Nucleation of superconductivity in a film in a stepped magnetic field

The linearized Ginzburg–Landau operator H = −∂²/∂x² + (−i∂/∂y − A(x))² + V(x) acts in the continuum strip, with ∂ψ/∂x = 0 at x = 0 and ∂ψ/∂x = 0 at x = 3.5. The field B = A′ is 0 for 0 < x < 1.5, 1 for 1.5 < x < 2.5 and 0 for 2.5 < x < 3.5, and A(0) = 0. V is −0.5 for 1.5 < x < 2.5 and −0.5 for 2.5 < x < 3.5, and otherwise 0. Enclose E, the bottom of the spectrum.

Bounds are rounded outwards (lower ones down, upper ones up), and the least values of G and the parabolas' minima are rounded down. Gaps come from the printed numbers.

Here A = 0, x − 1.5 and 1 in turn. For ψ = e^(iky)f(x), the potential for f is (A − k)² + V, with lowest level E(k).

From above, take f = 15 + 28x − 4x² on 0 < x < 3.5.
x | ∫f² | ∫f′² | ∫Af² | ∫A²f²
0 to 1.5 | 17703/10 | 744 | 0 | 0
1.5 to 2.5 | 45008/15 | 448/3 | 24136/15 | 116272/105
2.5 to 3.5 | 58928/15 | 64/3 | 58928/15 | 58928/15
The best k is ⟨A⟩ ≈ 0.63655, with energy 0.1051 + 0.5789 − 0.4052 − 0.3983 (the last from V), so E ≤ −0.119.

At k = 0.7, for any continuous F, expanding ∫(f′ + Ff)² ≥ 0 bounds E(k) by the least of G = F′ − F² + (A − 0.7)² + V.
x | F | G | least
0 to 0.25 | −0.68x | −0.19 − 0.4624x² | −0.219
0.25 to 0.5 | −0.02 − 0.6x | −0.1104 − 0.024x − 0.36x² | −0.213
0.5 to 0.75 | −0.08 − 0.48x | 0.0036 − 0.0768x − 0.2304x² | −0.184
0.75 to 1 | −0.14 − 0.4x | 0.0704 − 0.112x − 0.16x² | −0.202
1 to 1.25 | −0.22 − 0.32x | 0.1216 − 0.1408x − 0.1024x² | −0.215
1.25 to 1.5 | −0.32 − 0.24x | 0.1476 − 0.1536x − 0.0576x² | −0.213
1.5 to 1.75 | −1.34 + 0.44x | 2.9844 − 3.2208x + 0.8064x² | −0.183
1.75 to 2 | −1.41 + 0.48x | 2.8319 − 3.0464x + 0.7696x² | −0.183
2 to 2.25 | −1.41 + 0.48x | 2.8319 − 3.0464x + 0.7696x² | −0.183
2.25 to 2.5 | −1.23 + 0.4x | 3.2271 − 3.416x + 0.84x² | −0.207
2.5 to 2.75 | −0.93 + 0.28x | −0.9949 + 0.5208x − 0.0784x² | −0.183
2.75 to 3 | −0.82 + 0.24x | −0.8424 + 0.3936x − 0.0576x² | −0.196
3 to 3.25 | −0.7 + 0.2x | −0.7 + 0.28x − 0.04x² | −0.220
3.25 to 3.5 | −0.7 + 0.2x | −0.7 + 0.28x − 0.04x² | −0.213
The boundary terms have the right sign, as F(0) = 0 ≥ 0 and F(3.5) = 0 ≤ 0, so E(0.7) ≥ −0.220, against an uncertified estimate of −0.178.

A ranges from 0 to 1, and beyond those k the potential only rises. In between, E(k) − k² is a minimum of functions linear in k, so it's concave and lies above its chords. Fine step potentials bound E(k) at each node:
k | E(k) ≥ | parabola below E back to the last node (rounded) | its minimum
0 | 0.048 | – | –
0.6 | −0.167 | k² − 0.9583k + 0.0480 | −0.182 at 0.48
0.73 | −0.179 | k² − 1.4223k + 0.3264 | −0.180 at 0.71
0.8 | −0.178 | k² − 1.5157k + 0.3946 | −0.180 at 0.758
1 | −0.137 | k² − 1.5950k + 0.4580 | −0.178 at 0.8
The weakest stretch, 0 to 0.6, gives E ≥ −0.182.

Finite elements at k = 0.749 give E ≤ −0.179036. Adding nodes where the bound is weakest, with each E(k) bounded to five places:
nodes | weakest k | lower | gap/max abs(B) | seconds
2 | 0.59 | −0.31 | 0.13 | 0.08
4 | 0.73 | −0.1827 | 0.0037 | 0.1
7 | 0.75 | −0.179133 | 9.7e-5 | 0.2
9 | 0.75 | −0.179060 | 2.4e-5 | 0.2
With 9 nodes, the parabolas stay above the unrounded upper bound outside [0.73, 0.76], so any minimizing k lies there.

At k = 0.749, ⟨x⟩ ≈ 2.48, ⟨(A − k)²⟩ ≈ 0.135 and E″ ≈ 1.2, and the regions hold 0.1174, 0.3182 and 0.5644 of the state (uncertified).